56 spin-polarized electrons in a three-dimensional parabolic dot

N = 56 spin-polarized electrons have H = Σ½(pᵢ² + rᵢ²) + ΣV(rᵢⱼ) on ℝ³, in oscillator units, with V = 0.25/r for each of 1540 pair distances r. This is Hooke's atom with ω = 16 in atomic units. E is the ground-state energy.

Bounds are rounded outwards (lower ones down, upper ones up). Gaps come from the printed numbers.

Filling shells gives 1 × 1.5 + 3 × 2.5 + 6 × 3.5 + 10 × 4.5 + 15 × 5.5 + 21 × 6.5 = 294 for V = 0, of which 292.5 is internal. Keeping fractions x of the internal kinetic energy and y of the trap leaves 292.5√(xy).

Tangent: convexity in r² gives 1/r ≥ 3/(2 × 3.55) − r²/(2 × 3.55³). Over 1540 pairs that uses 56 × 0.25/3.55³ = 0.31293 of the trap, so E ≥ 1.5 + 292.5√0.68707 + 577.5/3.55, at least 406.62.

Pairs: give them 0.02 of the kinetic energy and 0.32 of the trap, as 0.04p²/56 + 0.32r²/112 + 0.25/r each. Its levels are certified to be at least 0.1090 in odd states. So E ≥ 1.5 + 292.5√(0.98 × 0.68) + 1540 × 0.1090 ≥ 408.13. Giving them everything, as Hall and Post do, yields 309.65.

Onsager: centre a countercharge 56 on the centre of mass, ρ = 0, filling a ball of radius 3.4. Its potential is at least 84(1 − ρ²/34.68)/3.4, and its self-energy is 1881.6/3.4. Spreading each electron in a ball of radius 3.4/∛56 costs at most 0.9∛56/3.4. As field energy is positive, ΣV + 0.35620 × ½Σρᵢ² ≥ 0.25 × (830.118 − 56.713) up to rounding, so E ≥ 1.5 + 292.5√0.64380 + 193.351, at least 429.54.

From above, take the closed-shell determinant at internal frequency Ω. By relative quanta q, with 1/r in units of √(Ω/2π):
q | pairs | ⟨1/r⟩ | product
1 | 22953/64 | 4/3 | 478.188
3 | 8155/16 | 1 | 509.688
5 | 13083/32 | 5/6 | 340.703
7 | 3339/16 | 35/48 | 152.168
9 | 3465/64 | 21/32 | 35.530
The sum is 1516.277, so the energy is 1.5 + 146.25(Ω + 1/Ω) + 151.227√Ω, and Ω = 0.8 gives E ≤ 436.58.

Relative to the shift 436.58 − 294, the gaps are 21% for the tangent, 20% for pairs and 4.9% for Onsager, so 429.54 ≤ E ≤ 436.58.

For other N:
N | free | tangent point | tangent bound | radius | Onsager | Ω | upper
28 | 119 | 3.15 | 150.00 | 3 | 155.05 | 0.85 | 157.93
55 | 287.5 | 3.55 | 396.39 | 3.4 | 418.45 | 0.8 | 425.34
57 | 301.5 | 3.6 | 417.77 | 3.4 | 441.51 | 0.79 | 448.75
112 | 742 | 4.15 | 1140.70 | 3.95 | 1232.28 | 0.73 | 1249.96